Certified correlations of a spin-(½, ½, ½, 3/2) Heisenberg strip with four sites, two triangles and one pendant spin per cell

Each cell n ∈ ℤ has spins aₙ, bₙ, cₙ and dₙ of lengths ½, ½, ½ and 3/2 (ħ = 1), and

H = Σₙ [aₙ·bₙ + aₙ·cₙ + aₙ·aₙ₊₁ + 2 bₙ·cₙ + cₙ·dₙ + cₙ·aₙ₊₁].

Bound the mean of O = bₙ·cₙ, averaged over n, in every ground state, and then other correlations.

Bounds, including those on probabilities, are rounded outwards (lower ones down, upper ones up). Widths and probabilities come from the printed bounds.

The spectrum of O runs from −0.75 to 0.25. A matrix-product state of bond dimension χ = 48 has energy at most U = −2.6346 per cell. A ground state of H is a trial state for H + tΣₙO, so if that operator's energy is at least L(t), then t⟨O⟩ ≥ L(t) − U.

For t = 2, that operator is the sum of the translates of

K = a₁·b₁ + a₁·c₁ + a₁·a₂ + 4 b₁·c₁ + c₁·d₁ + c₁·a₂.

The sectors of K begin at −2.933 for total spin ½, −4.068 for 3/2, −3.130 for 5/2 and 2.75 for 7/2. So ⟨O⟩ ≥ (−4.068 + 2.6346)/2 ≥ −0.717.

For t = −1, take

K = 0.3 a₁·b₁ + 0.7 a₂·b₂ + a₁·c₁ + a₁·a₂ + b₁·c₁ + c₁·d₁ + c₁·a₂.

The lowest sectors of K begin at −1.824 for total spin 0, −2.425 for 1 and −2.414 for 2. So ⟨O⟩ ≤ (−2.425 + 2.6346)/(−1) ≤ −0.209.

Averaged over translations, any state's density matrix on the consecutive sites a₁, b₁, c₁, d₁, a₂, b₂, c₂, d₂, a₃ (written a₁…a₃) has equal marginals on its first and last five spins. Minimizing the energy over all such matrices, at round values of t picked with hindsight from the optimization below, gives:

t | L(t) | ⟨O⟩
−1 | −2.311 | ≤ −0.323
−0.5 | −2.465 | ≤ −0.339
−0.2 | −2.5839 | ≤ −0.253
0.5 | −2.926 | ≥ −0.583
1 | −3.211 | ≥ −0.577
2 | −3.840 | ≥ −0.603

With t optimized for each side, and shown rounded, the interval closes as follows. Each row rests on separate certificates, which are not printed. Widths are fractions of the operator's spectral range.

best cluster tried of each length, by L(0) | L(0) | best t (lower, upper) | ⟨O⟩ | width | time
a₁…a₂ | −2.875 | 3.43, −1.3566 | −0.705 to −0.152 | 55% | 0.3 s
a₁…b₂ | −2.847 | 3.35, −1.25 | −0.705 to −0.221 | 48% | 0.1 s
d₁…b₃ | −2.836 | 3.17, −1.248 | −0.703 to −0.221 | 48% | 0.4 s
a₁…d₂ | −2.836 | 3.17, −1.255 | −0.703 to −0.222 | 48% | 0.5 s
a₁…a₃ | −2.674 | 0.79, −0.604 | −0.574 to −0.343 | 23% | 1 s

Without any U, a₁…a₃ allows −0.75 to 0.25; with U = −1.74999 (χ = 1), −0.75 to 0.212; with U = −2.517 (χ = 2), −0.662 to −0.208; with U = −2.6249 (χ = 4), −0.585 to −0.328.

The same method bounds other means. The last two columns, from the density matrix that gives L(0) and from the trial state, are uncertified.

operator | spectral range | proved on a₁…a₃ | width | at L(0) | trial state
aₙ·bₙ | 1 | −0.475 to −0.177 | 30% | −0.336 | −0.322
aₙ·cₙ | 1 | 0.077 to 0.231 | 15% | 0.178 | 0.169
aₙ·aₙ₊₁ | 1 | −0.466 to −0.298 | 17% | −0.395 | −0.366
bₙ·cₙ | 1 | −0.574 to −0.343 | 23% | −0.466 | −0.468
cₙ·dₙ | 2 | −1.111 to −0.758 | 18% | −0.957 | −0.955
cₙ·aₙ₊₁ | 1 | −0.339 to −0.116 | 22% | −0.231 | −0.224
dₙ·aₙ₊₁ | 2 | 0.288 to 0.732 | 22% | 0.608 | 0.585
bₙ·dₙ | 2 | 0.519 to 0.737 | 11% | 0.668 | 0.668
dₙ·bₙ₊₁ | 2 | −0.955 to 0.038 | 50% | −0.757 | −0.620

These averages over n have consequences. The term aₙ·cₙ has a positive mean energy, at least 0.077. The spins aₙ and aₙ₊₁ are entangled for at least some n, as −0.298 < −0.25, the limit for separable states, and form a singlet with mean probability 54.8 to 71.6%. The spins bₙ and cₙ are entangled for at least some n, as −0.343 < −0.25, and form a singlet with mean probability 59.3 to 82.4%. The spins cₙ and dₙ are entangled for at least some n, as −0.758 < −0.75. The sign of ⟨dₙ·bₙ₊₁⟩ stays open.